Closing an energy window from both sides: 7 electrons in 6 orbitals of the radical cation of 1,3-dioxolane with its C2–H8 and C2–H9 bonds stretched to 1.25 Å

C₃H₆O₂⁺, the radical cation of 1,3-dioxolane (SMILES C1COCO1, with its heavy atoms numbered from the left), with its C2–H8 and C2–H9 bonds stretched from 1.10 to 1.25 Å. Bond lengths in Å: O3–C4 1.35. We keep 7 electrons in 6 localized ROHF/6-31G orbitals of the doublet, and freeze the other 32. Filled in the mean field: 1 = π(O3–C4), 2 = σ(C2–H9), 3 = σ(C2–H8). Half filled: 4 = p(O3) + p(O5). Empty: 5 = σ*(C2–H8), 6 = σ*(C2–H9).

H = Σ h_pq E_pq + ½ Σ (pq|rs)(E_pq E_rs − δ_qr E_ps), where E_pq = a_p†a_q + b_p†b_q, and a and b annihilate up and down electrons. Our bounds are for this finite model, defined by these rounded integrals, with h_pq = h_qp, (pq|rs) = (qp|rs) = (rs|pq) and all others zero. Repulsion integrals under 15 were replaced by their mean field. All energies are in millihartree.
h11 = −2723, h22 = −2958, h33 = −2958, h44 = −2237, h55 = −2239, h66 = −2239, h12 = 97, h13 = −97, h14 = −306, h15 = −7, h16 = 7, h23 = −149, h24 = −51, h25 = −51, h26 = −286, h34 = 51, h35 = −286, h36 = −51, h45 = 43, h46 = −43, h56 = −16
(11|11) = 539, (11|22) = 252, (11|33) = 252, (11|44) = 396, (11|55) = 248, (11|66) = 248, (22|22) = 631, (22|33) = 387, (22|44) = 218, (22|55) = 384, (22|66) = 597, (33|33) = 631, (33|44) = 218, (33|55) = 597, (33|66) = 384, (44|44) = 388, (44|55) = 212, (44|66) = 212, (55|55) = 616, (55|66) = 382, (66|66) = 616
(14|14) = 131, (23|23) = 19, (25|25) = 18, (26|26) = 158, (35|35) = 158, (36|36) = 18, (56|56) = 18
(11|14) = 130, (11|15) = −26, (11|16) = 26, (11|24) = −17, (11|26) = 36, (11|34) = 17, (11|35) = 36, (11|45) = −25, (11|46) = 25, (22|12) = −19, (22|13) = 15, (22|14) = 43, (22|16) = −16, (22|23) = 26, (22|24) = 54, (22|26) = 16, (22|34) = −19, (22|35) = 95, (22|36) = 26, (33|12) = −15, (33|13) = 19, (33|14) = 43, (33|15) = 16, (33|23) = 26, (33|24) = 19, (33|25) = 26, (33|26) = 95, (33|34) = −54, (33|35) = 16, (44|24) = −21, (44|26) = 25, (44|34) = 21, (44|35) = 25, (55|12) = −16, (55|13) = 17, (55|14) = 45, (55|15) = 17, (55|23) = 19, (55|24) = 20, (55|25) = 21, (55|26) = 97, (55|34) = −52, (55|35) = −15, (55|45) = 16, (66|12) = −17, (66|13) = 16, (66|14) = 45, (66|16) = −17, (66|23) = 19, (66|24) = 52, (66|26) = −15, (66|34) = −20, (66|35) = 97, (66|36) = 21, (66|46) = −16
(12|14) = −15, (13|14) = 15, (23|25) = 16, (23|36) = 16, (25|56) = 16, (26|35) = 45, (26|46) = 24, (35|45) = −24, (36|56) = 16

We want a narrow window on the energy E of the lowest doublet. Is the lower bound or the trial state more at fault? The variational 2-RDM (two-electron reduced density matrix) lower bound, or bootstrap, is a semidefinite program. Its unknowns are the one- and two-body moments (expectation values), and it minimizes ⟨H⟩ under conditions that the true state meets. The moments that it finds, the minimizer, need not be those of any state. They can be taken real, and averaged over spin rotations. For an open shell, averaging over rotations makes the program smaller but the bound weaker. We start with the sum rules ⟨N⟩ = 7, ⟨E_pq N⟩ = 7⟨E_pq⟩ and ⟨S²⟩ = ¾, and with ⟨O†O⟩ ≥ 0 for every O that removes two electrons (the P condition), adds two (Q) or moves one (G). At each step we try further conditions, going on to larger ones, up to a limit, if none gains much. We shortlist them by their results, and from that list keep the cheapest that gains at least half as much as the best. We then try some larger trial states, and take the smallest that would gain more than that condition did. As if full CI were out of reach, we allow at most 178 coefficients.

For orbital 1, say, α1 = a1†a1, β1 = b1†b1, α1′ = 1 − α1, n1 = E11, m1 = 2 − n1, q1 = n1 − 1, S1 is its spin, and s1 and d1 project on single and double occupation. A configuration lists the number of electrons in each orbital. The upper bound comes from a cheap configuration-interaction (CI) trial state, here CI in the configurations 222100, 220120, 202102 and 211111, at −12693.012. Its main configurations, with their weights rounded down, are 222100 97.5%, 220120 1.1%, 202102 1.1%, 211111 0.17%. We start from the minimizer's likeliest configuration, and add others, now and later, in order of their gains in perturbation theory. Numbers are computed in floating point unless they are called proved. Proved bounds are rounded outwards. Unproved energies and gains can be off by 1 in their last digit, as we round them so that they add up. Working uses the printed numbers, an expectation value given without working uses the unrounded moments, and a 0 may be a small number rounded.

Step 1. P, Q and G give −12697.195, which leaves a gap of 4.183. We show a few of the moments, rounded, in units of 10⁻⁴. We mostly pick ones that differ a lot from the trial state's, or that a test below depends on.
moment | meaning | trial state | minimizer
d6 | σ*(C2–H9) doubly occupied | 115 | 139
S2·S4 | spin correlation of σ(C2–H9) and orbital 4 | 0 | −56
S3·S4 | spin correlation of σ(C2–H8) and orbital 4 | 0 | −56
S4·S5 | spin correlation of orbital 4 and σ*(C2–H8) | 0 | 62
S4·S6 | spin correlation of orbital 4 and σ*(C2–H9) | 0 | 62
E53² | a pair from σ(C2–H8) to σ*(C2–H8) | −2114 | −2232
E62² | a pair from σ(C2–H9) to σ*(C2–H9) | −2114 | −2232
Against the trial state, the minimizer changes the terms of H that move no electrons by +7.61. Among the others, it saves most on moving a pair from σ(C2–H9) to σ*(C2–H9) (−1.86), then a pair from σ(C2–H8) to σ*(C2–H8) (−1.86), then two electrons from σ(C2–H9) and orbital 4 to σ*(C2–H9) (−1.30).

Erdahl's T1 condition is ⟨O†O + OO†⟩ ≥ 0 for any sum O of products of three annihilators. The three-body terms cancel. T2 is like T1, but for products of a creator followed by two annihilators. The negative eigenvalues of the whole T1 matrix, over spin orbitals, add up to −844 in those units, with most weight on products of the orbitals 246 (24%), 345 (24%), 256 (8%) and 356 (8%). Those of T2 add up to −2993, led by 2†24 (7%), 3†34 (7%), 5†45 (6%) and 6†46 (6%).

To find the numbered tests, we scan thousands of simple inequalities at the minimizer, and pick a few that it breaks, favouring short ones with a large estimated gain.

(1) The spin of orbital 4 can couple to σ*(C2–H9) only while that holds one electron, and S4·S6 is −¾ in a singlet and ¼ in a triplet. So S4·S6 ≤ ¼ s6.
⟨¼ s6 − S4·S6⟩ = ¼(15) − 62 ≈ −58, which is impossible. The trial state gives 4.3.

(2) X = β4 + α5 + α6 − β5 − β6 takes integer values, so X(X − 1) ≥ 0.
⟨½X(X − 1)⟩ = ⟨β5 + β6 + β4α5 − β4β5 + β4α6 − β4β6 − α5β5 + α5α6 − β5α6 − α5β6 + β5β6 − α6β6⟩ = 147 + 147 + 52 − 93 + 52 − 93 − 139 + 24 − 25 − 25 + 24 − 139 = −68, which is impossible. The trial state gives 17.1.

T2′ extends T2 by letting each of its two squares add its own single annihilators, on any of the same orbitals, to O. Braces limit O to some orbitals. Three sets in braces give the orbitals for each of O's three factors. We can ask that a few orbitals have a positive reduced density matrix, with only the electron numbers and spins that the other orbitals can complete. Its higher moments are new unknowns, shared with any other condition on those orbitals.
A condition's cost is its number of Lagrange multipliers: one for an equation or inequality, and r(r + 1)/2 for each spin block with r rows, which makes 2034 for P, Q and G. Its least eigenvalue is that of its matrix at the current minimizer, in the moments' units, with a row for each distinct product of operators. Its gain is the rise in the bound when we add it and solve again. A density matrix has a row for each allowed state. Higher moments are chosen to make the least eigenvalue as large as possible, even where kept conditions share them.
To search for good orbitals for a type of condition, we estimate the gains of many choices, solve with up to three of the most promising, and list the best. Other candidates may just take the orbitals of a numbered test. In all we solve with 13 conditions, and list 8.
condition | cost | least eigenvalue | gain
(1) alone | 1 | – | 0.104
density matrix of {4,6} | 15 | −29 | 0.109
(2) for every choice of orbitals | 60 | – | 0.156
T2′ on {4,6} | 81 | −77 | 0.105
density matrix of {2,4,6} | 104 | −7.5 | 0.240
density matrix of {4,5,6} | 104 | −7.4 | 0.232
T1 on {2,5}{3,4,5}{2,3,4,6} | 480 | −81 | 0.955
T2 on {3,4,5,6}†{6}{2,3,4,6} | 484 | −79 | 0.425
We keep T1 on {2,5}{3,4,5}{2,3,4,6}, and the gap falls to 3.228.

We can also lower the upper bound. The trial state has 8 coefficients, one for each spin-adapted configuration, and we try some with more.
trial state | coefficients | fall in energy
the same CI with 221020 and 212002 added | 10 | 1.128
the same CI with 221020, 212002, 200122, 211120 and 211102 added | 15 | 1.875
the same CI with 221020, 212002, 200122, 211120, 211102, 202120, 220102 and 122200 added | 18 | 2.167
multireference CISD (up to two electrons moved from 222100 or 220120) | 130 | 2.569
We move to the same CI with 221020 and 212002 added, at −12694.140, and the gap falls to 2.100.

Step 2. The unit is now 10⁻⁵.
moment | meaning | trial state | minimizer
d6 | σ*(C2–H9) doubly occupied | 1195 | 1341
m1 | holes in π(O3–C4) | 0 | 98
s4 | orbital 4 singly occupied | 99924 | 99739
m2n6 | holes in σ(C2–H9) times electrons in σ*(C2–H9) | 4874 | 5345
E53² | a pair from σ(C2–H8) to σ*(C2–H8) | −21237 | −22094

The negative eigenvalues of T1 add up to −756, led by 226 (16%), 246 (10%), 446 (10%) and 235 (9%). Those of T2 add up to −3810, led by 6†26 (10%), 6†56 (6%), 6†36 (6%) and 6†35 (6%).

(3) This tests the amplitude for moving an electron from σ(C2–H9) to σ*(C2–H9) with the T2 operators u = b6†a2a6 and v = b2†a2a6, writing (u,v) for ⟨u†v + vu†⟩.
(u,u) = ⟨α2α6β6′ + α2′α6′β6⟩ = ⟨α6 − α2′α6 + α2′β6 − α6β6⟩ = 1418 − 1384 + 1289 − 1341 = −18, which is already impossible
(v,v) = ⟨α2β2′α6 + α2′β2α6′⟩ = ⟨α2′ − α2′β2′ − α2′α6 + β2′α6⟩ = 1409 − 1242 − 1384 + 1289 = 72
(u,v) = ⟨b6†b2α2′ − b6†b2α6⟩ = 51 − 77 = −26
For O = 3u + v, (O,O) = 9(−18) + 72 + 6(−26) = −246, which is impossible. The trial state gives 19.1.

(4) This tests the amplitude for moving a pair from σ(C2–H9) to σ(C2–H8) with the T1 operators u = a2b2a6, v = a2a6b6 and w = a3b3a6.
(u,u) = ⟨α2β2α6 + α2′β2′α6′⟩ = ⟨α6 + α2′β2′ − α2′α6 − β2′α6⟩ = 1418 + 1242 − 1384 − 1289 = −13, which is already impossible
(v,v) = ⟨α2α6β6 + α2′α6′β6′⟩ = ⟨α2′ − α2′α6 − α2′β6 + α6β6⟩ = 1409 − 1384 − 1289 + 1341 = 77
(w,w) = ⟨α3β3α6 + α3′β3′α6′⟩ = ⟨α6 + α3′β3′ − α3′α6 − β3′α6⟩ = 1418 + 1277 − 98 − 100 = 2497
(u,v) = ⟨b6†b2α2′ − b6†b2α6⟩ = 51 − 77 = −26
(u,w) = ⟨a3†b3†b2a2⟩ = 274
(v,w) = ⟨−a2†b6†b3a3⟩ = 23
For O = 12u + 3v − w, (O,O) = 144(−13) + 9(77) + 2497 + 72(−26) − 24(274) − 6(23) = −7268, which is impossible. The trial state gives 2524.

Doublet or quartet limits O to that spin.
We solve with 19 conditions, and list 9. From a long list like this one we also drop some at random, but never the best of all.
condition | cost | least eigenvalue | gain
(3) with any coefficients | 3 | −26 | 0.068
T1 on {6}{2,3}{2,3,6} | 22 | −51 | 0.106
(3) for every choice of orbitals | 30 | – | 0.067
doublet T2 on {4,5,6}†{6}{2,3,4,5} | 300 | −85 | 0.062
density matrices of {1,2,6}, {2,3,6}, {2,4,6} and {2,5,6} | 416 | −6.2 | 0.222
T2 on {3,4,5,6}†{6}{2,3,4,6} | 484 | −83 | 0.077
T1 on {2,3,4,5,6} | 875 | −83 | 0.298
T1 on {2,3,5,6}{2,3,5,6}{1,3,4,5,6} | 1514 | −80 | 0.290
density matrices of {2,3,4,6} and {2,3,5,6} | 1692 | −2.2 | 0.474
We keep T1 on {2,3,4,5,6}, and the gap falls to 1.802.

trial state | coefficients | fall in energy
the same CI with 200122, 211120 and 211102 added | 15 | 0.747
CI with a fixed number of electrons in each group of orbitals (2 in {1}, 2 in {2,6}, 2 in {3,5}, 1 in {4}) | 17 | −0.547
the same CI with 200122, 211120, 211102, 202120, 220102, 222010, 222001 and 122200 added | 20 | 1.186
CI with at most one singly occupied orbital | 60 | −1.885
We move to the same CI with 200122, 211120 and 211102 added, at −12694.887, and the gap falls to 1.055.

Step 3. The unit is now 10⁻⁴.
moment | meaning | trial state | minimizer
m1 | holes in π(O3–C4) | 0 | 10
q4 | excess electrons in orbital 4 | −8 | 3
s4 | orbital 4 singly occupied | 9992 | 9975
E52² | a pair from σ(C2–H9) to σ*(C2–H8) | 0 | −169
E62E53 | electrons from σ(C2–H9) to σ*(C2–H9) and from σ(C2–H8) to σ*(C2–H8) | −830 | −874
Against the trial state, the minimizer changes the terms of H that move no electrons by +2.08. Among the others, it saves most on moving two electrons from σ(C2–H9) and σ(C2–H8) to σ*(C2–H8) and σ*(C2–H9) (−0.40), then a pair from σ(C2–H9) to σ*(C2–H8) (−0.31), then a pair from σ(C2–H8) to σ*(C2–H9) (−0.31).

The negative eigenvalues of T1 add up to −17, led by 126 (11%), 135 (11%), 155 (10%) and 166 (10%). Those of T2 add up to −131, led by 5†35 (6%), 6†26 (6%), 2†16 (5%) and 3†15 (5%).

We solve with 13 conditions, and list 8.
condition | cost | least eigenvalue | gain
T2 on {5,6}†{4,5,6}{2,3,5,6} | 991 | −0.79 | 0.017
density matrices of {2,3,4,6} and {2,3,5,6} | 1692 | −0.08 | 0.194
density matrices of {2,3,4,5} and {2,3,5,6} | 1692 | −0.08 | 0.194
all of T1 | 2695 | −1.6 | 0.032
T2′ on {2,3,5,6} | 2928 | −1.5 | 0.042
T2′ on {2,3,5,6}†{2,3,4,5}{3,4,5,6} | 6073 | −3.6 | 0.131
T2′ on {2,3,4,5,6} | 10455 | −5.9 | 0.195
T2′ on {1,2,3,4,5,6}†{4,5,6}{2,3,4,5,6} | 11076 | −5.4 | 0.197
We keep the density matrices of {2,3,4,6} and {2,3,5,6}, and the gap falls to 0.861.

trial state | coefficients | fall in energy
the same CI with 202120, 220102, 222010 and 222001 added | 19 | 0.374
the same CI with 202120, 220102, 222010, 222001, 122200, 221110, 212101, 121120 and 112102 added | 28 | 0.570
CISD (up to two electrons moved from 222100) | 87 | 0.133
multireference CISD (up to two electrons moved from 222100 or 220120) | 130 | 0.694
We move to the same CI with 202120, 220102, 222010 and 222001 added, at −12695.261, and the gap falls to 0.487.

Step 4.
moment | meaning | trial state | minimizer
m1 | holes in π(O3–C4) | 0 | 10
q4 | excess electrons in orbital 4 | −10 | 2
s4 | orbital 4 singly occupied | 9990 | 9977
E41 | an electron from π(O3–C4) to orbital 4 | 0 | 266
E62² | a pair from σ(C2–H9) to σ*(C2–H9) | −2190 | −2204

The negative eigenvalues of T1 add up to −12, led by 356 (14%), 256 (13%), 155 (11%) and 135 (9%). Those of T2 add up to −62, led by 5†35 (6%), 3†35 (5%), 3†15 (5%) and 2†16 (5%).

We solve with 6 conditions, and list 5.
condition | cost | least eigenvalue | gain
density matrices of {1,2,3}, {1,2,6}, {1,3,5} and {3,4,5} | 416 | −0.06 | 0.014
T2 on {1,3,4,5,6}†{4,5,6}{2,3,4,5,6} | 6600 | −1.2 | 0.012
T2′ on {2,3,4,5,6} | 10455 | −2.4 | 0.037
T2′ on {1,2,3,4,5,6}†{4,5,6}{2,3,4,5,6} | 11076 | −2.5 | 0.055
doublet T2 | 23436 | −2.7 | 0.080
We keep T2′ on {1,2,3,4,5,6}†{4,5,6}{2,3,4,5,6}, and the gap falls to 0.432.

trial state | coefficients | fall in energy
the same CI with 122200, 221110, 212101, 121120 and 112102 added | 28 | 0.196
the same CI with 122200, 221110, 212101, 121120, 112102, 210022, 201022, 221200 and 212200 added | 32 | 0.281
multireference CISD (up to two electrons moved from 222100, 220120 or 202102) | 168 | 0.352
CISDT (up to three electrons moved from 222100) | 172 | −0.205
We move to the same CI with 122200, 221110, 212101, 121120 and 112102 added, at −12695.457, and the gap falls to 0.236.

We stop here, as the gap is under 0.3.

These four additions cost 14123. Leaving out each addition in turn would lose 0.000, 0.002, 0.052 and 0.055. So T1 on {2,5}{3,4,5}{2,3,4,6} could now be dropped. For comparison, with the last trial state, P, Q and G would leave 0.453 with all of T1 at a cost of 2695, or 0.209 with all of T2′ at a cost of 30201.

For the member of the multiplet with Sz = S, which S₊ annihilates, instead of the average over rotations, P, Q and G alone would cost 5772 and leave an energy gap of 0.882.

For the conditions that we kept, the Lagrange multipliers write H as a constant plus terms with nonnegative expectation values (a sum-of-squares certificate, too long to print). Rounding them and the trial state, checking in exact arithmetic and rounding the result outwards proves −12695.694 ≤ E ≤ −12695.457.
Evaluating the certificate in the trial state shows where the remaining gap is, rounded so as to add up: 0.033 in P, 0.026 in Q, 0.018 in G, 0.005 in T1 on {2,3,4,5,6}, 0.052 in the density matrices of {2,3,4,6} and {2,3,5,6} and 0.102 in T2′ on {1,2,3,4,5,6}†{4,5,6}{2,3,4,5,6}. The other condition has under 0.001. Full CI, which is affordable here, gives −12695.616, so 0.159 of the gap is the trial state's own error.